Lower bounds from smaller clusters, for charges (−2, −2, −2, +3, +3) of masses (3, 3, 2, 1, 1) in a plane

Five point charges move in a continuous plane, with H = Σ pᵢ²/2mᵢ + Σᵢ<ⱼ qᵢqⱼ/rᵢⱼ and ħ = 1. Particles 1 to 5 have charges −2, −2, −2, +3, +3 and masses 3, 3, 2, 1, 1. E is the bottom of the spectrum, at zero total momentum, with identical particles symmetric in space. Labels such as 14 name groups of particles. Bound E by splitting H.

Bounds are rounded outwards (lower ones down, upper ones up), with each ν in the sums over pairs rounded down. Gaps, and percentages of them, come from the printed numbers.

If H is split into pieces, E is at least the sum of their ground energies. An attraction −g/r with kinetic energy νk²/2, where the momentum k is conjugate to the separation, has the ground energy −2g²/ν. An isolated pair has ν = 1/mᵢ + 1/mⱼ:
attracting pairs | g | ν | energy alone
14, 15, 24, 25 | 6 | 4/3 | −54
34, 35 | 6 | 1.5 | −48

Drop the repulsions (12, 13, 23, 45) and divide each particle's kinetic energy equally among its attractions. Rounded down, the pairs get ν₁₄ = ν₁₅ = ν₂₄ = ν₂₅ = 0.5; ν₃₄ = ν₃₅ = 7/12, so E ≥ −2[4 × 36/0.5 + 2 × 36/(7/12)] ≥ −822.86. Better, particle 1 gives 0.5 to 14 and 0.5 to 15; 2 gives 0.5 to 24 and 0.5 to 25; 3 gives 0.5 to 34 and 0.5 to 35; 4 gives 0.36 to 14, 0.36 to 24 and 0.28 to 34; 5 gives 0.36 to 15, 0.36 to 25 and 0.28 to 35. Then ν₁₄ = ν₁₅ = ν₂₄ = ν₂₅ = 0.5266; ν₃₄ = ν₃₅ = 0.53, and E ≥ −2[4 × 36/0.5266 + 2 × 36/0.53] ≥ −818.61.

At zero total momentum p₁ can be eliminated, and any combination Σcₙpₙ with cⱼ − cᵢ = 1 (and c₁ = 0) is conjugate to the separation of i and j. A semidefinite program picks
k₁₄ = 0.457p₂ + 0.463p₃ + p₄ + 0.332p₅, ν₁₄ = 0.797
k₁₅ = 0.457p₂ + 0.463p₃ + 0.332p₄ + p₅, ν₁₅ = 0.797
k₂₄ = −0.457p₂ + 0.006p₃ + 0.543p₄ − 0.124p₅, ν₂₄ = 0.797
k₂₅ = −0.457p₂ + 0.006p₃ − 0.124p₄ + 0.543p₅, ν₂₅ = 0.797
k₃₄ = −0.535p₃ + 0.465p₄ − 0.113p₅, ν₃₄ = 0.857
k₃₅ = −0.535p₃ − 0.113p₄ + 0.465p₅, ν₃₅ = 0.857
To three decimals, Σνk² is 0.666p₂² + 0.832p₃² + 1.328p₄² + 1.328p₅² + 0.666p₂·p₃ + 0.665p₂·p₄ + 0.665p₂·p₅ + 0.664p₃·p₄ + 0.664p₃·p₅ + 0.664p₄·p₅, and twice the kinetic energy is 0.667p₂² + 0.833p₃² + 1.333p₄² + 1.333p₅² + 0.667p₂·p₃ + 0.667p₂·p₄ + 0.667p₂·p₅ + 0.667p₃·p₄ + 0.667p₃·p₅ + 0.667p₄·p₅. Unrounded, the latter minus the former is positive semidefinite. So E ≥ −2[4 × 36/0.797 + 2 × 36/0.857] ≥ −529.39.

A triple can also keep part of a repulsion. Each takes a positive part of the kinetic form, which fixes its three ν (rounded here, with their shares of the isolated values; the rest of each is spent in triples that lack that pair). Its energy is at least inf (hφ)/φ for its Hamiltonian h and any φ > 0 (Barta). Here log φ is a polynomial of 255 terms in compactified distances, and Bernstein expansions verify the infimum. With optimized shares:
145 (and likewise 245): potential −2.52/r₁₄ − 2.52/r₁₅ + 3.24/r₄₅, with ν₁₄ = 0.4172 (31%), ν₁₅ = 0.4172 (31%), ν₄₅ = 0.0905 (4.5%). Its pair 14 alone would have −30.44, and the triple is above −31.709.
345: potential −2.1/r₃₄ − 2.1/r₃₅ + 2.52/r₄₅, with ν₃₄ = 0.4030 (27%), ν₃₅ = 0.4030 (27%), ν₄₅ = 0.0619 (3.1%). Its pair 34 alone would have −21.89, and the triple is above −24.121.
124 (and likewise 125): potential −1.86/r₁₄ − 1.86/r₂₄ + 2/r₁₂, with ν₁₄ = 0.3616 (27%), ν₂₄ = 0.3616 (27%), ν₁₂ = 0.0304 (4.6%). Its pair 14 alone would have −19.13, and the triple is above −23.181.
134 (and likewise 135, 234, 235): potential −1.62/r₁₄ − 1.95/r₃₄ + 2/r₁₃, with ν₁₄ = 0.3050 (23%), ν₃₄ = 0.3939 (26%), ν₁₃ = 0.0421 (5.1%). Its pair 34 alone would have −19.31, and the triple is above −23.508, by a smaller φ of 71 terms.
So E ≥ −2 × 31.709 − 24.121 − 2 × 23.181 − 4 × 23.508 ≥ −227.94.

From above, 300 correlated Gaussians give E ≤ −153.54, in ball arithmetic. Relative to that energy:
pieces | E ≥ | gap | seconds
pairs, equal shares | −822.86 | 436% | –
pairs, tuned shares | −818.61 | 433% | –
pairs, mixed momenta | −529.39 | 245% | 0.03
triples | −227.94 | 48% | 180
Thus −227.94 ≤ E ≤ −153.54, from the row for triples. Triples close 80% of the gap that pairs leave.

The rest is uncertified. The triples' own trial energies add up to −217.38, so up to about 14% of their gap comes from bounding them, and the rest from the splitting. With the repulsions dropped, the best triples would give about −503. In the Gaussian state the repulsion is 37.1 (12), 68.8 (13, 23) and 73.5 (45), or 48% of the pairs' gap of 375.85. Each triple's mean in that state exceeds its bound. The last column is the loss, relative to |E|, of the best splitting without that triple and its copies.
triple | mean | excess, over all copies | loss without it
145 (×2) | −22.856 | 17.706 | 27%
345 | −16.555 | 7.566 | 3.1%
124 (×2) | −16.498 | 13.366 | 23%
134 (×4) | −14.569 | 35.756 | 48%

The relaxations' optimal ⟨1/r⟩, beside the Gaussian state's:
pairs | coupling | pairs' optimum | triples' optimum | Gaussians
12 | +4 | dropped | 7.4 | 9.27
13, 23 | +4 | dropped | 6.8 | 8.60
14, 15, 24, 25 | −6 | 30.1 | 16 | 14.0
34, 35 | −6 | 28.0 | 15 | 12.5
45 | +9 | dropped | 6.1 | 8.17